Boundary terms in a cluster bound for the extended Hubbard model on the dice lattice at n = 1/3

Spin-½ electrons move on an infinite two-dimensional lattice with sites A, B and C in each cell. Each cell's bonds, with the far end's cell offset in brackets, are A–B, B–A(1,0), C–A(1,0), B–A(0,1), C–A(0,1), C–A(1,1). Coordination numbers are 6 for A, and 3 for B and C.

  H = Σ_bonds [−t T_ij + V n_i n_j] + Σ_sites U d_i,

with T_ij = Σ_σ (c†_iσ c_jσ + h.c.), n_i = n_i↑ + n_i↓ and d_i = n_i↑ n_i↓. Here t = 1, V = 3 and U = 2. There are n = 1/3 electrons per site, or 1 per cell, and e is the ground-state energy per site.

Take the cluster B00 C00 A01 B01 A10 A11, with sites numbered 1 to 6 in that order. Sites are named by position, so B10 is site B of cell (1,0). Which equalities between the means of equivalent operators raise its lower bound on e most, starting from equal weights?

Bounds are rounded outwards (lower ones down, upper ones up). Gaps and percentages come from the printed numbers.

Averaging a ground state over the lattice's symmetries keeps its energy and gives equivalent terms equal means. The equivalent sites are B ~ C. So if a cluster operator h has the same total coefficient, for each type of term, as one cell of H − μ Σ n_i, then 3e − μ = ⟨h⟩, which is at least the lowest level λ of h over all sectors of particle number and Sᶻ. Each bound has its own best μ, and a cluster's means refer to a mixture of the lowest states of h with the right density. The cluster has the bonds 13 15 23 25 26 34 46. Equal weights give
  h = −(6/7)(T_13 + T_15 + T_23 + T_25 + T_26 + T_34 + T_46) + (2/3)(d_3 + d_5 + d_6) + (4/3)(d_1 + d_2 + d_4) + (18/7)(n_1 n_3 + n_1 n_5 + n_2 n_3 + n_2 n_5 + n_2 n_6 + n_3 n_4 + n_4 n_6) − μ[(1/3)(n_3 + n_5 + n_6) + (2/3)(n_1 + n_2 + n_4)],
and e ≥ −1.0438 at μ ≈ 0.13. The largest sector has 400 states. Some of the means that should agree are (uncertified)
  d_3 0.039, d_5 0.010;
  d_1 0.007, d_2 0.029;
  T_13 0.648, T_15 0.608, T_23 0.691, T_25 0.631;
  n_1 n_3 0.036, n_1 n_5 0.016, n_2 n_3 0.063, n_2 n_5 0.034;
  n_3 0.375, n_5 0.312;
  n_1 0.320, n_2 0.359.

Upper bounds come from trial states. Uncorrelated sites, filled at random so as to minimize just the on-site terms, have energy 2/3. A Hartree–Fock state in a tripled cell (densities that differ by up to 0.25 on equivalent sites) gives e ≤ −0.4302. Separate strips holding 5/6 of the bonds, in matrix-product states of bond dimension 120, give e ≤ −0.4244. A gap is the distance from a lower bound to −0.4302, relative to the energy 2/3 + 0.4302 ≈ 1.0969 gained over the uncorrelated sites.

If operators F and G are equivalent in the lattice, a multiple of F − G may be added to h, and the best one forces ⟨F⟩ = ⟨G⟩. Below, operators are averaged over the permutations generated by (1 4)(5 6). We write X_ij = Σ_σ (c†_iσ c_jσ + h.c.) n_i,−σ, Y_ij = Σ_σ (c†_iσ c_jσ + h.c.)(n_i,−σ − n_j,−σ)² and R_kij = c†_k↑ c†_k↓ (c_i↓ c_j↑ + c_j↓ c_i↑) + h.c. For the five types of operator whose means disagree most, among simple ones on up to three orbitals, imposing just the most violated relation gives
  Y_23 − Y_15, with mean 0.197: e ≥ −1.0213;
  T_35 − T_56, with mean 0.114: e ≥ −1.0378;
  X_32 − X_51, with mean 0.106: e ≥ −1.0282;
  Y_35 − Y_56, with mean 0.092: e ≥ −1.0389;
  X_23 − X_15, with mean 0.090: e ≥ −1.0302.
Each step below makes such trials and keeps the best, reoptimizing all coefficients. An arrow is a translation, and ~ another symmetry.
step | F | G | their sites | ⟨F⟩, ⟨G⟩ before | both after | lower bound | its rise as a share of the starting gap
1 | Y_23 | Y_15 | C00 A01 ~ B00 A10 | 0.262, 0.065 | 0.119 | −1.0213 | 3.7%
2 | T_15 | T_23 | B00 A10 ~ C00 A01 | 0.683, 0.538 | 0.631 | −1.0114 | 1.6%
3 | n_3 T_16 | n_5 T_16 | A01 B00 A11 ~ A10 B00 A11 | 0.121, 0.080 | 0.103 | −1.0054 | 1.0%
4 | n_2 | n_1 | C00 ~ B00 | 0.373, 0.309 | 0.327 | −0.9979 | 1.2%
5 | Y_13 | Y_25 | B00 A01 ~ C00 A10 | 0.193, 0.140 | 0.170 | −0.9926 | 0.9%
6 | Y_35 | Y_56 | A01 A10 ~ A10 A11 | 0.299, 0.203 | 0.256 | −0.9880 | 0.7%
7 | n_5 T_34 | n_5 T_46 | A10 A01 B01 ~ A10 B01 A11 | 0.141, 0.120 | 0.121 | −0.9870 | 0.2%
8 | R_513 | R_526 | A10 B00 A01 ~ A10 C00 A11 | 0.098, 0.093 | 0.095 | −0.9866 | 0.1%

At step 4 the largest mismatch, 0.098 between T_25 and T_13, would have gained 0.0041, against 0.0075 for the one kept. Steps 1, 3, 5, 6, 7 and 8 bring in operators that h did not contain. Rounded to three decimals, the final certificate, at μ = 0.078, adds to h
  1.429(Y_23 − Y_15) + 1.884(T_15 − T_23) + 1.457(n_3 T_16 − n_5 T_16) + 1.785(n_2 − n_1) + 0.633(Y_13 − Y_25) + 0.281(Y_35 − Y_56) + 0.406(n_5 T_34 − n_5 T_46) + 0.496(R_513 − R_526).
With 0, 1, 2, … electrons the lowest levels are about 0.00, −2.73, −3.038, −3.037, −2.94, −1.34, 0.51, 10.02, 18.93, 28.20, 40.39, 57.13, 77.53. The proved minimum gives e ≥ [−3.0378 + 0.078]/3 = −0.9866.

Optimizing the weights of H's terms imposes 10 relations and gives −1.0014. Whole families, with S_i the spin at i, P_ij = c†_i↑ c†_i↓ c_j↓ c_j↑ + h.c. and S_ij = ½ c†_i σ c_j + h.c. (σ being the Pauli matrices), add to that:
family | more relations | lower bound | share of that gap closed
+ R_kij | 14 | −0.9866 | 2.6%
+ S_k·S_ij | 14 | −0.9874 | 2.5%
+ X_ij | 9 | −0.9877 | 2.4%
+ Y_ij | 4 | −0.9879 | 2.4%
+ n_k T_ij | 14 | −0.9886 | 2.2%
+ S_i·S_j | 4 | −0.9898 | 2.0%
+ P_ij | 4 | −0.9962 | 0.9%
+ n_i d_j | 9 | −0.9987 | 0.5%
+ d_k T_ij | 14 | −0.9989 | 0.4%
+ n_k S_i·S_j | 14 | −0.9997 | 0.3%
+ T_ij | 1 | −0.9998 | 0.3%
+ n_k n_i n_j | 4 | −0.9999 | 0.3%
+ d_k S_i·S_j | 14 | −1.0004 | 0.2%
+ n_i n_j | 1 | −1.0006 | 0.1%
+ d_i d_j | 4 | −1.0008 | 0.1%
+ the families on up to two orbitals together | 36 | −0.9865 | 2.6%
+ the families on up to three orbitals together | 124 | −0.9865 | 2.6%
The first eight families' largest mismatches at the optimized weights are R_235 0.115 against R_256 0.088; S_5·S_36 −0.104 against S_3·S_56 −0.138; X_35 0.146 against X_56 0.089; Y_35 0.272 against Y_56 0.183; n_3 T_16 0.120 against n_5 T_16 0.089; S_5·S_6 −0.040 against S_3·S_5 −0.069; P_23 0.046 against P_13 0.037; n_5 d_6 0.009 against n_5 d_3 0.00005.
The last row took <0.1 s from a warm start, and the eight chosen relations reach 99.8% of its gain over their starting point.

The gap 0.5563 of the best bound splits among the terms of H by the difference of their uncertified means:
term | coefficient per site | mean in the bound | in the best trial state | part of the gap
d_i on A | 2/3 | 0.026 | 0.030 | 0.003
d_i on B and C | 4/3 | 0.019 | 0.030 | 0.015
T_ij | −2 | 0.645 | 0.469 | 0.352
n_i n_j | 6 | 0.043 | 0.074 | 0.186

Result: −0.9865 ≤ e ≤ −0.4302, a gap of 51%. The lower bound comes from adding the families on up to two orbitals together, by a separate certificate that is not shown.